An image state outside a metal in a pressing field

The image charge is 1, and its plane lies β = 3 behind the wall, so v = 0.25/(z + 3). In atomic units H = −½ d²/dz² + V on the continuum z > 0, with a hard wall at 0 and V = −v + 0.0001z. Enclose E, the lowest level.

Bounds are rounded outwards (lower ones down, upper ones up), and coefficients so as to lower each tangent and raise the parabola. Gaps and percentages come from the printed numbers.

Near 0, v ≈ 1/12 − (1/36)z, and far out v ≈ 0.25/z − 0.75/z². Since V ≥ −0.25/z, the Coulomb level with no nodes, n = 1, gives E ≥ −0.25²/(2·1²) = −1/32. V is convex in 1/z, so it lies above its tangent at z = 7.4, −0.00546 − 0.1321/z. Hence E ≥ −0.00546 − 0.1321²/(2·1²) ≥ −0.01419. V is concave in z², so it lies below the parabola −0.02132 + 0.00004141z² that touches at z = 13. Its frequency is ω = √0.00008282, so E ≤ −0.02132 + 1.5ω ≤ −0.00766.

The positive function ψ = z (z + 4.5)^(0.72) exp(−0.175z) has
  Hψ/ψ = V − 0.0153125 + 0.015/z + 0.286/(z + 4.5) + 0.1008/(z + 4.5)².
Interval arithmetic shows that this exceeds −0.0119 everywhere, so by Barta's theorem E does too.
Some values, each from the unrounded v:
z | z·v | V | tangent | parabola | Hψ/ψ
0.3 | 0.0227 | −0.0757 | −0.446 | −0.0213 | 0.0229
1 | 0.0625 | −0.0624 | −0.138 | −0.0213 | −0.00738
3 | 0.125 | −0.0414 | −0.0495 | −0.0209 | −0.0118
6 | 0.167 | −0.0272 | −0.0275 | −0.0198 | −0.0118
8 | 0.182 | −0.0219 | −0.0220 | −0.0187 | −0.0118
10 | 0.192 | −0.0182 | −0.0187 | −0.0172 | −0.0118
20 | 0.217 | −0.00887 | −0.0121 | −0.00476 | −0.0116
30 | 0.227 | −0.00458 | −0.00986 | 0.0159 | −0.0110
60 | 0.238 | 0.00203 | −0.00766 | 0.128 | −0.00857

Temple's E ≥ ⟨H⟩ − variance/(ρ − ⟨H⟩) needs a floor ρ under all but one level. The tangent at z = 18, with n = 2, gives 0.00189 − 0.2161²/(2·2²) ≥ −0.00395. That is used as ρ. The trial φ = z (1 + 0.2z)exp(−0.2z) has Hφ = z (0.06 − 0.004z)exp(−0.2z) + Vφ, so ⟨H⟩ ≈ 0.00857 − 0.02135 + 0.00107 = −0.01171, the first term being kinetic, with variance 5.80e-7. Subtracting 5.80e-7/0.00776 gives E ≥ −0.01179.

Lehmann's and Ritz's bounds from z (1 + αz)exp(−αz), with a geometric sequence of α chosen afresh in each row. The moments (uncertified) are Ritz's, and the variance is that of the mixture with the highest Temple bound. Gaps are relative to the last ⟨v⟩.
functions | first α | ratio | ⟨z⟩ | ⟨v⟩ | variance | lower | upper | gap/⟨v⟩ | seconds, given the α
1 | 0.2 | – | 10.7 | 0.0214 | 5.8e-7 | −0.011784 | −0.011708 | 0.0037 | 0.01
2 | 0.17 | 1.5 | 11.4 | 0.0207 | 1.5e-7 | −0.011749 | −0.011730 | 9.2e-4 | 0.01
3 | 0.2 | 1.3 | 11.2 | 0.0207 | 1.3e-8 | −0.0117380 | −0.0117366 | 6.8e-5 | 0.02
5 | 0.2 | 1.2 | 11.2 | 0.0207 | 5.1e-10 | −0.011737134 | −0.011737081 | 2.6e-6 | 0.02
8 | 0.2 | 1.2 | 11.2 | 0.0207 | 5.8e-12 | −0.01173708314 | −0.01173708254 | 2.9e-8 | 0.03

So −0.01173708314 ≤ E ≤ −0.01173708254. Half of the variance comes from z < 7.4 with one function, and from z < 47 with 8. Relative to ⟨v⟩, the earlier lower bounds fall short of the best upper one by 94% (Coulomb), 12% (tangent) and 0.79% (Barta).

Varying the pressing field:
the pressing field | tangent | parabola | lower | upper
0.000035 | −0.01469 | −0.0085 | −0.012480 | −0.012479
0.00007 | −0.01442 | −0.00805 | −0.012077 | −0.012076
0.0001 | −0.01419 | −0.00766 | −0.011738 | −0.011737
0.00014 | −0.01389 | −0.00717 | −0.011292 | −0.011291
0.00028 | −0.01288 | −0.00549 | −0.009792 | −0.009791